Bounds on the pair-binding energy of a truncated tetrahedron in the attractive Hubbard model

The 12 sites have one orbital each, and the 18 bonds are 1–2–…–12, 1–3, 1–10, 2–7, 4–12, 5–12, 6–8 and 9–11. The Hamiltonian is H = −t Σ hᵢⱼ + U Σ nᵢ↑nᵢ↓, where hᵢⱼ = Σσ (c†ᵢσ cⱼσ + h.c.) hops along a bond. Here t = −1 and U = −3, so energies are in units of |t|.

E(N) is the lowest energy of this finite lattice model with N electrons and any spin. We bound Δ = E(14) + E(12) − 2E(13).

Bounds are rounded outwards (lower ones down, upper ones up, after a tiny safety margin that can shift even round values). Differences and percentages come from the printed numbers.

The one-electron levels are −2 (three times), −1 (three times), 0 (twice), 2 (three times) and 3, so 13 free electrons leave an open shell, with one in the two orbitals at 0.

energy | N = 12 | N = 13 | N = 14 | second difference
free electrons | −18.000 | −18.000 | −18.000 | 0.000
least interaction energy | −18 | −18 | −21 | −3
best determinant found (upper bounds) | −27.035 | −28.526 | −30.493 | −0.476
Lanczos vector (upper bounds) | −28.696 | −29.927 | −32.032 | −0.874

The Lanczos vectors have spins 0, 1/2 and 0. To prove Δ < 0, a lower bound on E(13) must exceed the mean of its neighbours' upper bounds, −30.364. For each N we minimize ⟨H⟩ over moments for which ⟨A†B⟩ is a positive semidefinite matrix and ⟨A†(Σnᵢ − N)⟩ = 0, averaging over the 24 permutations of the sites that preserve H, and verify the dual solution in interval arithmetic. For N = 13 every multiplet has a member with total Sᶻ = ½, so that is fixed too. Rung 0 draws A and B from 1, cᵢσ, nᵢ, nᵢ↑nᵢ↓, cᵢ↑cᵢ↓ and the spins Sᵢ, and each later rung adds a family, all together with adjoints, spin-rotated images and i ↔ j.

rung | added | most moments | seconds | E(12) ≥ | E(13) ≥ | E(14) ≥ | Δ ≥ | Δ ≤
0 | – | 56 | 0.1 | −36.001 | −36.001 | −39.001 | −15.148 | 11.274
1 | nᵢ↓cᵢ↑ on the 12 sites | 78 | 0.2 | −29.904 | −31.289 | −33.174 | −3.224 | 1.850
2 | c†ⱼ↓cᵢ↑cᵢ↓ on the 18 bonds | 195 | 0.4 | −29.679 | −31.055 | −33.022 | −2.847 | 1.382
3 | nᵢcⱼ↑ on the 18 bonds | 389 | 1.3 | −29.131 | −30.542 | −32.455 | −1.732 | 0.356
4 | c†c and cc on all 66 pairs (the D, Q and G conditions) | 1031 | 15 | −29.025 | −30.366 | −32.319 | −1.490 | 0.004
5 | c†ₖ↓cᵢ↑cᵢ↓ on the 24 pairs i, k two bonds apart | 1369 | 23 | −28.972 | −30.311 | −32.284 | −1.402 | −0.106
6 | nᵢcₖ↑ on the 24 pairs i, k two bonds apart | 1769 | 37 | −28.950 | −30.292 | −32.264 | −1.360 | −0.144
7 | Sᶻᵢcⱼ↑ + S⁻ᵢcⱼ↓ on the 18 bonds | 2221 | 53 | −28.913 | −30.253 | −32.232 | −1.291 | −0.222

Rung 5 is the first to prove Δ < 0, so no chemical potential makes N = 13 the ground state. Moving one electron between two separate copies that hold 13 each lowers their total energy by 0.222 to 1.291. The last brackets on the three energies are 0.217, 0.326 and 0.200 wide, which makes that on Δ 1.069 wide, or 122% of the trial states' |Δ|.

Rung 7 gives these bounds when it is told less about the sector. With only the mean number fixed, it admits an equal mixture of 12 and 14 electrons, so no list of operators could prove Δ < 0.

rung 7 with | E(12) ≥ | E(13) ≥ | E(14) ≥ | Δ ≥ | Δ ≤
no condition on Sᶻ | −28.913 | −30.614 | −32.232 | −1.291 | 0.500
only ⟨Σnᵢ⟩ = N | −28.914 | −30.615 | −32.232 | −1.292 | 0.502

These are some of the last rung's uncertified moments, with the symmetry-averaged trial states' in brackets.

moment | N = 12 | N = 13 | N = 14
⟨n₁⟩ | 1.000 (1.000) | 1.083 (1.083) | 1.167 (1.167)
Σ⟨nᵢ↑nᵢ↓⟩ | 4.264 (4.159) | 4.649 (4.451) | 5.289 (5.185)

Around other electron numbers, rung 7 gives:

N | E(N) ≥ | E(N) ≤ | Δ ≥ | trial Δ | Δ ≤
9 | −22.219 | −21.847 | – | – | –
10 | −24.787 | −24.585 | 0.456 | 1.216 | 1.620
11 | −26.495 | −26.107 | −1.486 | −1.067 | −0.291
12 | −28.913 | −28.696 | 0.644 | 1.358 | 1.792
13 | −30.253 | −29.927 | −1.291 | −0.874 | −0.222
14 | −32.232 | −32.032 | 0.444 | 0.941 | 1.341
15 | −33.367 | −33.196 | −1.079 | −0.824 | −0.482
16 | −35.239 | −35.184 | 1.911 | 2.202 | 2.312
17 | −35.090 | −34.970 | – | – | –